One hole at infinite repulsion on an open ladder of three rungs

Five electrons, at most one to a site, move with the hopping T for each spin, whose one-particle matrix is also called T. For this Hamiltonian H, enclose the lowest eigenvalue E₀, and compare it with the fully polarized states, for
  (a) T = (c₁†c₂ + c₁†c₃ + c₂†c₄ + c₃†c₄ + c₃†c₅ + c₄†c₆ + c₅†c₆ + h.c.)
  (b) T = (c₁†c₂ + c₁†c₃ + c₂†c₄ + 3c₃†c₄ + c₃†c₅ + c₄†c₆ + c₅†c₆ + h.c.)
  (c) T = (3c₁†c₂ + 3c₁†c₃ + 3c₂†c₄ + c₃†c₄ + 3c₃†c₅ + 3c₄†c₆ + 2c₅†c₆ + h.c.)
  (d) T = (c₁†c₂ + 2c₁†c₃ + 2c₂†c₄ + c₃†c₄ + 2c₃†c₅ + 2c₄†c₆ + c₅†c₆ + h.c.)

Bounds are rounded outwards (lower ones down, upper ones up). Percentages come from the rounded numbers as printed.

(a) Split a state by the hole's site. Each hop maps one part unitarily onto another, so by Cauchy–Schwarz the energy is at least that of one particle whose amplitudes are the parts' norms, with every hopping negative (Nagaoka). For a positive vector, the least ratio of image to vector bounds that matrix from below. The negative hoppings map (12, 12, 17, 17, 12, 12) to (−29, −29, −41, −41, −29, −29), so E₀ ≥ −29/12 ≥ −2.4167.

Among polarized electrons the hole moves with −T. Here −T already has only negative hoppings, so a polarized state is a ground state. The amplitudes (2, 2, 3, 3, 2, 2) go to (−5, −5, −7, −7, −5, −5), and ⟨H⟩ = −82/34 = −41/17 ≤ −2.4117.

Hence −2.4167 ≤ E₀ ≤ −2.4117, a gap of 0.21% of the trial energy's depth below the spectrum's mean (at 0). Numerically (uncertified) E₀ ≈ −2.41421, so the upper bound has 50% of the slack.

(b) The negative hoppings map (7, 7, 19, 19, 7, 7) to (−26, −26, −71, −71, −26, −26), so E₀ ≥ −71/19 ≥ −3.7369.

Here −T already has only negative hoppings, so a polarized state is a ground state. The amplitudes (3, 3, 8, 8, 3, 3) go to (−11, −11, −30, −30, −11, −11), and ⟨H⟩ = −612/164 = −153/41 ≤ −3.7317.

Hence −3.7369 ≤ E₀ ≤ −3.7317, a gap of 0.14% of the trial energy's depth below the spectrum's mean (at 0). Numerically E₀ ≈ −3.73205, so the lower bound has 93% of the slack.

(c) The negative hoppings map (23, 23, 24, 24, 18, 18) to (−141, −141, −147, −147, −108, −108), so E₀ ≥ −141/23 ≥ −6.1305.

Here −T already has only negative hoppings, so a polarized state is a ground state. The amplitudes (4, 4, 4, 4, 3, 3) go to (−24, −24, −25, −25, −18, −18), and ⟨H⟩ = −500/82 = −250/41 ≤ −6.0975.

Hence −6.1305 ≤ E₀ ≤ −6.0975, a gap of 0.54% of the trial energy's depth below the spectrum's mean (at 0). Numerically E₀ ≈ −6.0993, so the lower bound has 95% of the slack.

(d) The negative hoppings map (12, 12, 17, 17, 12, 12) to (−46, −46, −65, −65, −46, −46), so E₀ ≥ −23/6 ≥ −3.8334.

Here −T already has only negative hoppings, so a polarized state is a ground state. The amplitudes (5, 5, 7, 7, 5, 5) go to (−19, −19, −27, −27, −19, −19), and ⟨H⟩ = −758/198 = −379/99 ≤ −3.8282.

Hence −3.8334 ≤ E₀ ≤ −3.8282, a gap of 0.14% of the trial energy's depth below the spectrum's mean (at 0). Numerically E₀ ≈ −3.82843, so the lower bound has 96% of the slack.